Width of the third band of the optical superlattice −0.6 cos 2x − 0.5 cos 4x + 1.5 cos 6x

An atom on the infinite line has H = −d²/dx² + V with V = −0.6 cos 2x − 0.5 cos 4x + 1.5 cos 6x, of period π, in recoil units. Bound the width of band 3, counting the lowest as 1.

Bounds are rounded outwards (lower ones down, upper ones up). Percentages, and bounds on the width for this V, come from the printed numbers.

V is even, so by Floquet theory gap n lies between the levels aₙ and bₙ that grow out of cos nx and sin nx. Band 3 runs from max(a₂, b₂) to min(a₃, b₃), and bounding all four as below shows that these are b₂ and b₃. Subdividing the period proves V ≥ v = −1.63, against −2.6 from the amplitudes alone.

b₂ is the lowest level among sin 2x, sin 4x, sin 6x, …, where
V sin 2x = 0.25 sin 2x − 1.05 sin 4x − 0.25 sin 6x + 0.75 sin 8x
V sin 4x = −1.05 sin 2x − 0.3 sin 6x − 0.25 sin 8x + 0.75 sin 10x
V sin 6x = −0.25 sin 2x − 0.3 sin 4x − 0.3 sin 8x − 0.25 sin 10x + 0.75 sin 12x
Twice the mean of f(H − E)g, for f and g up to sin 6x, is the matrix

  [4.25 − E, −1.05, −0.25]
  [−1.05, 16 − E, −0.3]
  [−0.25, −0.3, 36 − E]

At E = 4.155 its pivots in Gaussian elimination (exact in sign) are 0.0950, 0.240 and −7.95. As one is negative, min–max gives b₂ < 4.155. On the omitted waves H − E ≥ q² + v − E, where q ≥ 8 is the wave number. So the Schur complement is at least the matrix minus Σ uuᵀ/(q² + v − E), with u each wave's column of couplings. For the lower bound take E = 4.145:

omitted | u | denominator
sin 8x | (0.75, −0.25, −0.3) | 64 − 1.63 − 4.145 = 58.225
sin 10x | (0, 0.75, −0.25) | 100 − 1.63 − 4.145 = 94.225
sin 12x | (0, 0, 0.75) | 144 − 1.63 − 4.145 = 138.225

The entries that change are
(1, 1): 0.105 − 0.5625/58.225 ≈ 0.09534
(1, 2): −1.05 + 0.1875/58.225 ≈ −1.04678
(1, 3): −0.25 + 0.225/58.225 ≈ −0.24614
(2, 2): 11.855 − 0.0625/58.225 − 0.5625/94.225 ≈ 11.84796
(2, 3): −0.3 − 0.075/58.225 + 0.1875/94.225 ≈ −0.29930
(3, 3): 31.855 − 0.09/58.225 − 0.0625/94.225 − 0.5625/138.225 ≈ 31.84872

The pivots become 0.0953, 0.355 and 5.82. As none is negative, b₂ ≥ 4.145.

b₃ is the second level among sin x, sin 3x, sin 5x, …, where
V sin x = 0.3 sin x − 0.05 sin 3x − sin 5x + 0.75 sin 7x
V sin 3x = −0.05 sin x − 0.75 sin 3x − 0.3 sin 5x − 0.25 sin 7x + 0.75 sin 9x
V sin 5x = −sin x − 0.3 sin 3x − 0.3 sin 7x − 0.25 sin 9x + 0.75 sin 11x
Up to sin 5x the matrix is

  [1.3 − E, −0.05, −1]
  [−0.05, 8.25 − E, −0.3]
  [−1, −0.3, 25 − E]

At E = 8.246 its pivots are −6.95, 0.00436 and −2.77. As two are negative, b₃ < 8.246. For the lower bound take E = 8.235:

omitted | u | denominator
sin 7x | (0.75, −0.25, −0.3) | 49 − 1.63 − 8.235 = 39.135
sin 9x | (0, 0.75, −0.25) | 81 − 1.63 − 8.235 = 71.135
sin 11x | (0, 0, 0.75) | 121 − 1.63 − 8.235 = 111.135

The entries that change are
(1, 1): −6.935 − 0.5625/39.135 ≈ −6.949373
(1, 2): −0.05 + 0.1875/39.135 ≈ −0.045209
(1, 3): −1 + 0.225/39.135 ≈ −0.994251
(2, 2): 0.015 − 0.0625/39.135 − 0.5625/71.135 ≈ 0.005495
(2, 3): −0.3 − 0.075/39.135 + 0.1875/71.135 ≈ −0.299281
(3, 3): 16.765 − 0.09/39.135 − 0.0625/71.135 − 0.5625/111.135 ≈ 16.756760

The pivots become −6.95, 0.00579 and 2.09. As only one is negative, b₃ ≥ 8.235.

So 4.08 ≤ b₃ − b₂ ≤ 4.101. With other numbers of waves in each sector:

waves | b₂ | b₃ | uncertainty/width | time
2 | [4.145, 4.157] | [8.235, 8.251] | 0.68% | 3 ms
3 | [4.1455, 4.1546] | [8.2357, 8.2453] | 0.46% | 2 ms
4 | [4.145755, 4.145806] | [8.2358, 8.2436] | 0.19% | 2 ms
5 | [4.1457565, 4.1457577] | [8.2359988, 8.2360014] | 9.3×10⁻⁵% | 2 ms

The width therefore lies in [4.0902411, 4.0902449], about 82% of the free value 9 − 4. Against b₃ ≈ 8.235999 (from a more precise calculation), the upper bound from three waves, 8.245287, is 0.009288 too high and the lower one, 8.235715, is 0.000284 too low. Using the smallest denominator throughout would leave it 0.006673 too low. Aronszajn's projection of V − v on the same waves leaves it 0.000172 too low.

A band's Wannier function is centred on x = 0 if its two edges have the same parity, and on π/2 otherwise (Kohn, Zak). Certified with up to 24 waves, and rounded outwards:

band | bottom | top | centre
1 | a₀ ≥ −0.083 | a₁ ≤ 0.646 | 0
2 | b₁ ≥ 1.246 | a₂ ≤ 3.765 | π/2
3 | b₂ ≥ 4.145 | b₃ ≤ 8.237 | 0
4 | a₃ ≥ 9.766 | a₄ ≤ 16.012 | 0
5 | b₄ ≥ 16.080 | a₅ ≤ 25.007 | π/2

Changing one amplitude:

amplitude of cos 6x | width of band 3
−1.5 | [4.05, 4.06]
0 | [4.75, 4.76]
0.75 | [4.40, 4.41]
1.5 | [4.09, 4.10]
3 | [3.52, 3.53]
4.5 | [3.03, 3.04]